A random-field ferromagnet on the square bilayer, repeating every 24 sites

The infinite square bilayer consists of the integer points (x, y, z) with z = 0 or 1, with metric R² = x² + y² + z². Spins σ = ±1 have H = −Σ J σσ′ − Σ η σ, with bonds on the pairs at R² = 1. The couplings have periods (4,0,0) and (0,3,0). A cell's sites are a (0,0,0), b (1,0,0), c (2,0,0), d (3,0,0), e (0,1,0), f (1,1,0), g (2,1,0), h (3,1,0), i (0,2,0), j (1,2,0), k (2,2,0), l (3,2,0), m (0,0,1), n (1,0,1), o (2,0,1), p (3,0,1), q (0,1,1), r (1,1,1), s (2,1,1), t (3,1,1), u (0,2,1), v (1,2,1), w (2,2,1), x (3,2,1). Two letters name a bond, which may cross into the next cell. Unless listed, J = 1 and η = 0.

Sample 1: η = −1 on k, t; η = 1 on g, h, n, r; η = −2 on a, c, i; η = 2 on q, w, x; η = −3 on o, u; η = −4 on d, v; η = 4 on f, m; η = −5 on j, l, p; η = 5 on e.
Sample 2: η = −2 on i, l; η = 2 on h, q; η = −3 on g; η = 3 on j, r, x; η = −4 on e, m, w; η = 4 on k, s; η = −5 on a, d, f, p; η = 5 on o, u, v.
Sample 3: η = −1 on x; η = 1 on u; η = 2 on a, n; η = −3 on r, v; η = 3 on m; η = −4 on e; η = 4 on c, w; η = −5 on f.
Sample 4: η = −1 on o, w; η = 1 on f; η = −2 on h, p; η = −3 on e, i, m, t, v; η = 3 on j, k, n; η = 4 on b; η = −5 on s.

Bound each sample's ground-state energy per cell, E₀, over all configurations of the infinite lattice.

Per cell, E = −S + 2W, where S is the sum of the strengths |J| and |η|, and W is that sum over the broken (positive) terms. A path of bonds between opposite fields, written [a…b], must break a bond or an end's field. If such paths are weighted so that those through each term add to at most its strength, their total weight is at most W. Those tried here repeat no letter and have at most 6 terms.

Sample 1 has S = 120. Its shortest candidates have 3 terms ([ae], [am], [cg], [dh], [ei], [fj], [gk], [hl], [ht], [kw], [lx], [mp], [mu], [no], [nv], [ow], [px], [qt], [qu], [rv], [tx], [ux], [vw]), and the best weights give W ≥ 16. Breaking ae, am, ei, fj, mp, mu, qt, qu, rv, g, h, n, w, x in every cell (a single letter is a field) would pay for these, but gives [abf] no break. Allowing up to 4, 5 terms (135, 540 candidates) gives 21, 22.
The certificate puts weight 1 on [ae], [am], [cg], [dh], [ei], [fj], [lx], [mu], [mp], [ow], [px], [qt], [vw], [cbn], [ehl], [equ], [fbj], [fgk], [mnv], [onr], [qrv], [frso]. So E₀ ≥ −120 + 2·22 = −76.
Setting σ = +1 only on e, f breaks ae, bf, eh, ei, eq, fg, fj, fr, g, h, m, n, q, r, w, x, so W = 22 and E₀ = −76. The shortest paths proved 73% of W.

Sample 2 has S = 135. Its shortest candidates have 3 terms ([dh], [eh], [eq], [fj], [fr], [gh], [gk], [gs], [hl], [ij], [iu], [kl], [kw], [lx], [mq], [mu], [op], [ow], [px], [sw], [vw], [wx]), and the best weights give W ≥ 19. Breaking eq, fj, fr, gk, gs, ij, iu, mq, mu, op, px, h, l, w in every cell would pay for these, but gives [abj] no break. Allowing up to 4, 5 terms (103, 434 candidates) gives 24, 26.
The certificate puts weight 1 on [dh], [eq], [fj], [fr], [gk], [gs], [hl], [ij], [iu], [kw], [lx], [mq], [mu], [ow], [op], [px], [sw], [vw], [dlk], [dco], [fbj], [gck], [mnv], [pts], [abnr], [ehtx]. So E₀ ≥ −135 + 2·26 = −83.
Setting σ = −1 only on a, b, c, d, e, f, g, h, i, l, m, p breaks bj, bn, ck, co, eq, fj, fr, gk, gs, ht, ij, iu, kl, lx, mn, mq, mu, op, pt, px, h, w, so W = 26 and E₀ = −83. The shortest paths proved 73% of W.

Sample 3 has S = 92. Its shortest candidates have 3 terms ([ae], [nr], [nv], [uv], [ux], [vw], [wx]), and the best weights give W ≥ 6. Breaking ae, nr, nv, uv, vw, x in every cell would pay for these, but gives [aie] no break. Allowing up to 4, 5 terms (30, 157 candidates) gives 12, 15.
The certificate puts weight 1 on [ae], [nr], [uv], [vw], [wx], [abf], [cgf], [mqr], [nvr], [ckjv], [cdhe], [cbjf], [eiam], [equm], [frsw]. So E₀ ≥ −92 + 2·15 = −62.
Setting σ = −1 only on e, f, r breaks ae, bf, eh, ei, eq, fg, fj, nr, qr, rs, rv, v, x, so W = 15 and E₀ = −62. The shortest paths proved 40% of W.

Sample 4 has S = 100. Its shortest candidates have 3 terms ([ef], [ij], [jv], [kw], [mn], [no], [nv]), and the best weights give W ≥ 7. Breaking ef, ij, jv, kw, mn, no, nv in every cell would pay for these, but gives [bco] no break. Allowing up to 4, 5 terms (46, 214 candidates) gives 13, 14.
The certificate puts weight 1 on [ef], [ij], [jv], [kw], [mn], [bco], [bai], [bnv], [ilk], [kgs], [nrs], [nos], [bfrv], [hgfj]. So E₀ ≥ −100 + 2·14 = −72.
Setting σ = −1 on the whole cell breaks b, f, j, k, n, so W = 14 and E₀ = −72. The shortest paths proved 50% of W.

All this took 3 s.